Extended Bose–Hubbard model on the anisotropic triangular lattice at fixed chemical potential: moment bootstrap

Each site of the infinite anisotropic triangular lattice (parallel chains, joined by zigzag bonds) holds any number of bosons, n = b†b. A site has 2 chain bonds and 4 zigzag bonds.
H = −Σ_chain (b_i†b_j + h.c.) − 3 Σ_zigzag (b_i†b_j + h.c.) + (1/3) Σ_chain n_i n_j + Σ_zigzag n_i n_j + 5 Σ n_i(n_i − 1) − 7 Σ n_i.
Bound e, the lowest energy per site over all particle numbers.

Bounds and proved ranges are rounded outwards (lower ends down, upper ends up). Gaps come from the rounded bounds.

For a first lower bound, dropping (b_i − b_j)†(b_i − b_j) ≥ 0 and n_i n_j ≥ 0 from every bond leaves 5n(n − 1) − 21n on each site. For n = 0, 1, 2, … this convex function starts 0, −21, −32, −33, −24, −5, so e ≥ −33.

Trial states give the upper bounds −17.07 from a mean-field product with ⟨n⟩ = 1.59 and |⟨b⟩| = 1.22; −17.25 from a product of clusters of 4 sites.

The bootstrap works with the moments of a large periodic lattice's ground state, which stays a ground state when averaged over the space group, complex conjugation and the global phase. Let 1 be a neighbour of site 0 across a chain bond and 2 be a neighbour across a zigzag bond, and average over the choices. Then
e = −7⟨n⟩ + 5⟨b†²b²⟩ − 2⟨b₀†b₁⟩ − 12⟨b₀†b₂⟩ + (1/3)⟨n₀n₁⟩ + 2⟨n₀n₂⟩.
Minimizing this under constraints that the ground state obeys gives a lower bound. For any operators O, the matrix ⟨O†O′⟩ is positive (positivity), and ⟨[H, O]⟩ = 0 (stationarity). As no O can lower the energy, the matrix G(O, O′) = ½⟨O†[H, O′] + O′†[H, O]⟩ is positive too (stability). For example,
G(b, b) = 7⟨n⟩ − 10⟨b†²b²⟩ + 2⟨b₀†b₁⟩ + 12⟨b₀†b₂⟩ − (2/3)⟨n₀n₁⟩ − 4⟨n₀n₂⟩
G(b†, b†) = −7 + (53/3)⟨n⟩ + 10⟨b†²b²⟩ − 2⟨b₀†b₁⟩ − 12⟨b₀†b₂⟩ + (2/3)⟨n₀n₁⟩ + 4⟨n₀n₂⟩
G(n, n) = 2⟨b₀†b₁⟩ + 12⟨b₀†b₂⟩
G(b², b²) = 4⟨b†²b²⟩ − 20⟨b†³b³⟩ + 4⟨b₀†²b₀b₁⟩ + 24⟨b₀†²b₀b₂⟩ − (4/3)⟨b₀†²b₁†b₀²b₁⟩ − 8⟨b₀†²b₂†b₀²b₂⟩
G(b†b², b†b²) = −3⟨b†²b²⟩ − 23⟨b†³b³⟩ − 10⟨b†⁴b⁴⟩ + 4⟨b₀†²b₀b₁⟩ + 24⟨b₀†²b₀b₂⟩ − (2/3)⟨b₀†²b₁†b₀²b₁⟩ − 4⟨b₀†²b₂†b₀²b₂⟩ + 2⟨b₀†³b₀²b₁⟩ + 12⟨b₀†³b₀²b₂⟩ − (2/3)⟨b₀†³b₁†b₀³b₁⟩ − 4⟨b₀†³b₂†b₀³b₂⟩
G(b†², b†²) = −8 + (368/3)⟨n⟩ + 116⟨b†²b²⟩ + 20⟨b†³b³⟩ − 8⟨b₀†b₁⟩ − 48⟨b₀†b₂⟩ + (16/3)⟨n₀n₁⟩ + 32⟨n₀n₂⟩ − 4⟨b₀†²b₀b₁⟩ − 24⟨b₀†²b₀b₂⟩ + (4/3)⟨b₀†²b₁†b₀²b₁⟩ + 8⟨b₀†²b₂†b₀²b₂⟩
G(b, b†b²) = −3⟨b†²b²⟩ − 10⟨b†³b³⟩ + 2⟨b₀†²b₀b₁⟩ + 12⟨b₀†²b₀b₂⟩ − (2/3)⟨b₀†²b₁†b₀²b₁⟩ − 4⟨b₀†²b₂†b₀²b₂⟩

The first rung is positivity for the operators 1, b₀², b₀³, and b, b† and n on site 0 and its 6 neighbours. Later rungs add stationarity and stability, which grow with the moments in use, and these groups of operators with their adjoints (not counting any that the first rung has):
hops (12 operators): b_i†b_j, n_j on bonds at site 0
far (24 operators): b within two steps
cubics (62 operators): b_i, n_i b_i, n_i b_j, b_i†b_j² on the hops' bonds
pairs (25 operators): b_i², b_i b_j there
quartics (37 operators): b_i†²b_i², b_i†²b_i b_j, n_i n_j there
integers: ⟨O†(n₀ − m)(n₀ − m − 1)O′⟩ is positive, for m = 0…3 and O of degree 2 or less
Each dual certificate is checked in interval arithmetic. Its residual is controlled by a priori bounds ⟨b†ᵏbᵏ⟩ ≤ 3.1, 6.6, 13, 25, … for k = 1, 2, …, which follow from G(bᵏ, bᵏ) ≥ 0.

Each row keeps the earlier constraints. Where there was a choice, the first column shows the gap that each candidate would leave, and the best was taken. Gaps to −17.25 are relative to the size of the best trial state's hopping energy, which is 21.0.
gap if added | added | moments | largest matrix | e ≥ | gap | seconds (other candidates excluded)
– | first rung | 15 | 8 | −23.05 | 28% | 0.03
– | stationarity and stability | 51 | 8 | −23.05 | 28% | 0.03
hops 5.9%, far 28%, cubics 10%, pairs 28%, quartics 26%, integers 26% | hops | 230 | 20 | −18.49 | 5.9% | 0.2
far 5.9%, cubics 4.4%, pairs 4.8%, quartics 4.2%, integers 5.9% | quartics | 541 | 57 | −18.14 | 4.2% | 0.8
far 4.2%, cubics 4.0%, pairs 4.2%, integers 4.1% | cubics | 1600 | 57 | −18.08 | 4.0% | 8
far 3.0%, pairs 4.0%, integers 4.0% | far | 2343 | 57 | −17.88 | 3.0% | 19
pairs 3.0%, integers 3.0% | pairs | 2344 | 57 | −17.88 | 3.0% | 22
– | integers | 2344 | 57 | −17.88 | 3.0% | 21
The last rung has 121 stationarity equations. Its gap is 4.8% without stability, 4.1% without cubics, 4.0% without hops, 4.0% without far, 3.6% without quartics and still 3.0% without any one of pairs, integers or stationarity.

Some optimal moments of the first and last rungs follow. They are uncertified, and quantities at an optimum use their unrounded values. Extremizing a moment on the last rung, with the energy held below the best trial state's, proves a range for it. A dash marks a first-rung moment that isn't in e, or a range that wasn't calculated.
moment | first rung | last rung | proved range
⟨n⟩ | 1.77 | 1.61 | 1.51 to 1.68
⟨b†²b²⟩ | 1.37 | 1.82 | 1.57 to 1.98
⟨b₀†b₁⟩ | 1.77 | 1.51 | 1.30 to 1.58
⟨b₀†b₂⟩ | 1.773 | 1.533 | –
⟨n₀n₁⟩ | 3.143 | 2.506 | –
⟨b†³b³⟩ | – | 1.414 | –
At the last optimum, G(b, b†b²)² ≤ G(b, b) G(b†b², b†b²) reads 3.42² ≤ 3.06 × 15.8. The density is strictly between 1 and 2, which excludes a Mott insulator of integer filling. In all, −17.88 ≤ e ≤ −17.25. Fitted to the last rung's moments, the operator A ≈ b₀ + 0.24n₀b₀ − 0.19 Σ_chain b_j − 0.27 Σ_zigzag b_j + 0.034n₀ Σ_chain b_j + 0.0081n₀ Σ_zigzag b_j − 0.023 Σ_chain n_j b_j + 0.0086 Σ_zigzag n_j b_j has ⟨A†A⟩ = 0.0014 before rounding, against 1.6 for its first term alone, so its square is a nearly tight constraint.

With stationarity, stability, hops, quartics and cubics added, at other chemical potentials:
coefficient of Σ n | e ≥ | trial state's e | ⟨n⟩
−2 | −10.89 | −10.18 | 1.11 to 1.34
−9/2 | −14.26 | −13.49 | 1.29 to 1.52
−19/2 | −22.34 | −21.45 | 1.65 to 1.87
−12 | −27.03 | −26.10 | 1.83 to 2.04